The order of levels in a quadratic potential with a 1/r⁴ core in three dimensions

(a) A particle in three dimensions has H = −∇² + V with V = r²/2 + 9/r⁴ (ħ²/2m = 1). Let E(n, ℓ) be the level with n radial nodes and angular momentum ℓ ≥ 0. Place E(1, 1) among the nodeless levels E(0, ℓ).
(b) As in (a), with V = 2r² + 9/r⁴.

Bounds are rounded outwards (lower ones down, upper ones up). Percentages come from the rounded numbers as printed.

(a) Sector ℓ = 1. Writing ψ = rYf(r), with Y a spherical harmonic, makes f a radial function in 5 dimensions, with ∇²f = f″ + 4f′/r and weight r⁴. Let ξ = P exp(−∫W dr) have one node. States that vanish at ξ's node form a subspace of codimension one, on which Barta's argument works on each side, so E(1, 1) ≥ inf U with U = Hξ/ξ = V + div W − W² + (2WP′ − ∇²P)/P and div W = W′ + 4W/r. W is chosen to cancel the pole, and primes mean d/dr. Take P = r² − 26/5 and W = 7r/10 − 57/(50r). Then
  2WP′ − ∇²P = 14r²/5 − 364/25 = (14/5)(r² − 26/5)
  V + div W − W² = r²/100 + 637/125 − 11799/(2500r²) + 9/r⁴
  U = r²/100 + 987/125 − 11799/(2500r²) + 9/r⁴
  r⁴(U − 731/100) = r⁶/100 + 293r⁴/500 − 11799r²/2500 + 9 = (1/100)r²(r² − 4)² + (333/500)(r² − 11/3)² + 11r²/2500 + 23/500 ≥ 0
so E(1, 1) ≥ 731/100 = 7.31.

Take φ = r² e^(−3r²/8) and the orthogonal χ = (r² − 6)φ. Matrix elements are taken as (g, Hh) = ∫(g′h′ + Vgh). Averaging over the normalized φ², ⟨rⁿ⁺²⟩/⟨rⁿ⟩ = 2(n + 9)/3, so ⟨1/r⁴⟩ = 9/140, ⟨1/r²⟩ = 3/14, ⟨r²⟩ = 6, ⟨r⁴⟩ = 44 and ⟨r⁶⟩ = 1144/3. Then
  (φ, Hφ) = ⟨17r²/16 − 3 + 4/r² + 9/r⁴⟩ = 51/8 − 3 + 6/7 + 81/140 = 1347/280
  (φ, Hχ) = ⟨17r⁴/16 − 87r²/8 + 26 − 15/r² − 54/r⁴⟩ = 187/4 − 261/4 + 26 − 45/14 − 243/70 = 57/70
  (χ, Hχ) = ⟨17r⁶/16 − 75r⁴/4 + 433r²/4 − 195 + 36/r² + 324/r⁴⟩ = 2431/6 − 825 + 1299/2 − 195 + 54/7 + 729/35 = 6637/105
  ‖χ‖² = ⟨r⁴ − 12r² + 36⟩ = 44 − 72 + 36 = 8
The Ritz values solve (E − 1347/280)(E − 6637/840) = 3249/39200, so E(0, 1) ≤ 5339/840 − √((649/420)² + 3249/39200) < 4.785 and E(1, 1) ≤ 5339/840 + √((649/420)² + 3249/39200) < 7.928.

Sector ℓ = 3, where ψ = r³f(r) times a harmonic and the weight is r⁸. Take f = φ = r^(3/4) e^(−3r²/8), so that f′/φ = 3/(4r) − 3r/4. Averaging over the normalized φ², ⟨rⁿ⁺²⟩/⟨rⁿ⟩ = (2n + 21)/3, so ⟨1/r⁴⟩ = 9/221, ⟨1/r²⟩ = 3/17 and ⟨r²⟩ = 7. Then
  kinetic = ⟨9r²/16 − 9/8 + 9/(16r²)⟩ = 63/16 − 9/8 + 27/272 = 99/34
  potential = ⟨r²/2 + 9/r⁴⟩ = 7/2 + 81/221 = 1709/442
and E(0, 3) ≤ 99/34 + 1709/442 = 1498/221 < 6.779.

Sector ℓ = 4, where ψ = r⁴f(r) times a harmonic and the weight is r¹⁰. Here H ≥ inf U with U = V + div W − W² and div W = W′ + 10W/r. For W = 7r/10 − 4/(5r²),
  div W = 77/10 − 32/(5r³) and W² = 49r²/100 − 28/(25r) + 16/(25r⁴)
  U = r²/100 + 77/10 + 28/(25r) − 32/(5r³) + 209/(25r⁴)
  r⁴(U − 8) = r⁶/100 − 3r⁴/10 + 28r³/25 − 32r/5 + 209/25 = r(r − 2)²[(27/800)(r − 8/3)² + r³/100 + r²/160] + (42/25)(r − 46/21)² + 157/525 ≥ 0
so E(0, 4) ≥ 8.

So E(0, 3) < E(1, 1) < E(0, 4), with 7.310 ≤ E(1, 1) ≤ 7.928, a width of 20% of its numerical height above E(0, 1). Numerically (uncertified), E(1, 1) ≈ 7.8845, E(0, 1) ≈ 4.7684, E(0, 3) ≈ 6.7739 and E(0, 4) ≈ 8.0349.

(b) Sector ℓ = 1. Writing ψ = rYf(r), with Y a spherical harmonic, makes f a radial function in 5 dimensions, with ∇²f = f″ + 4f′/r and weight r⁴. The Kratzer potential V₀ = 70/r² − 105/r has levels eₙ = −11025/(4(n + 9)²). Since
  r⁴(V − V₀ − 173/4) = 2r⁶ − 173r⁴/4 + 105r³ − 70r² + 9 = (r − 9/4)²[r(r − 3/4)²(2r + 12) + 4(r − 2/3)² + r/12] + 175r²/1152 + 13r/32 ≥ 0
min–max gives E(1, 1) ≥ −441/16 + 173/4 = 251/16.

Take φ = r^(5/2) e^(−3r²/4) and the orthogonal χ = (r² − 10/3)φ. Averaging over the normalized φ², ⟨rⁿ⁺²⟩/⟨rⁿ⟩ = (n + 10)/3, so ⟨1/r⁴⟩ = 3/16, ⟨1/r²⟩ = 3/8, ⟨r²⟩ = 10/3, ⟨r⁴⟩ = 40/3 and ⟨r⁶⟩ = 560/9. Then
  (φ, Hφ) = ⟨17r²/4 − 15/2 + 25/(4r²) + 9/r⁴⟩ = 85/6 − 15/2 + 75/32 + 27/16 = 1027/96
  (φ, Hχ) = ⟨17r⁴/4 − 74r²/3 + 145/4 − 71/(6r²) − 30/r⁴⟩ = 170/3 − 740/9 + 145/4 − 71/16 − 45/8 = 91/144
  (χ, Hχ) = ⟨17r⁶/4 − 251r⁴/6 + 4949r²/36 − 448/3 + 85/(9r²) + 100/r⁴⟩ = 2380/9 − 5020/9 + 24745/54 − 448/3 + 85/24 + 75/4 = 8179/216
  ‖χ‖² = ⟨r⁴ − 20r²/3 + 100/9⟩ = 40/3 − 200/9 + 100/9 = 20/9
The Ritz values solve (E − 1027/96)(E − 8179/480) = 8281/46080, so E(0, 1) ≤ 2219/160 − √((761/240)² + 8281/46080) < 10.67 and E(1, 1) ≤ 2219/160 + √((761/240)² + 8281/46080) < 17.07.

Sector ℓ = 3, where ψ = r³f(r) times a harmonic and the weight is r⁸. Take f = φ = r^(3/2) e^(−3r²/4), so that f′/φ = 3/(2r) − 3r/2. Averaging over the normalized φ², ⟨rⁿ⁺²⟩/⟨rⁿ⟩ = (n + 12)/3, so ⟨1/r⁴⟩ = 9/80, ⟨1/r²⟩ = 3/10 and ⟨r²⟩ = 4. Then
  kinetic = ⟨9r²/4 − 9/2 + 9/(4r²)⟩ = 9 − 9/2 + 27/40 = 207/40
  potential = ⟨2r² + 9/r⁴⟩ = 8 + 81/80 = 721/80
and E(0, 3) ≤ 207/40 + 721/80 = 227/16 < 14.19.

Sector ℓ = 5, where ψ = r⁵f(r) times a harmonic and the weight is r¹². Here H ≥ inf U with U = V + div W − W² and div W = W′ + 12W/r. For W = 4r/3,
  div W = 52/3 and W² = 16r²/9
  U = 2r²/9 + 52/3 + 9/r⁴
  r⁴(U − 75/4) = 2r⁶/9 − 17r⁴/12 + 9 = (r² − 17/4)²(2r²/9 + 17/36) + 271/576 ≥ 0
so E(0, 5) ≥ 75/4 = 18.75.

So E(0, 3) < E(1, 1) < E(0, 5), with 15.68 ≤ E(1, 1) ≤ 17.07, a width of 22% of its numerical height above E(0, 1). These bounds don't place E(0, 4). Numerically (uncertified), E(1, 1) ≈ 16.968, E(0, 1) ≈ 10.634, E(0, 3) ≈ 14.163, E(0, 4) ≈ 16.505 and E(0, 5) ≈ 19.040.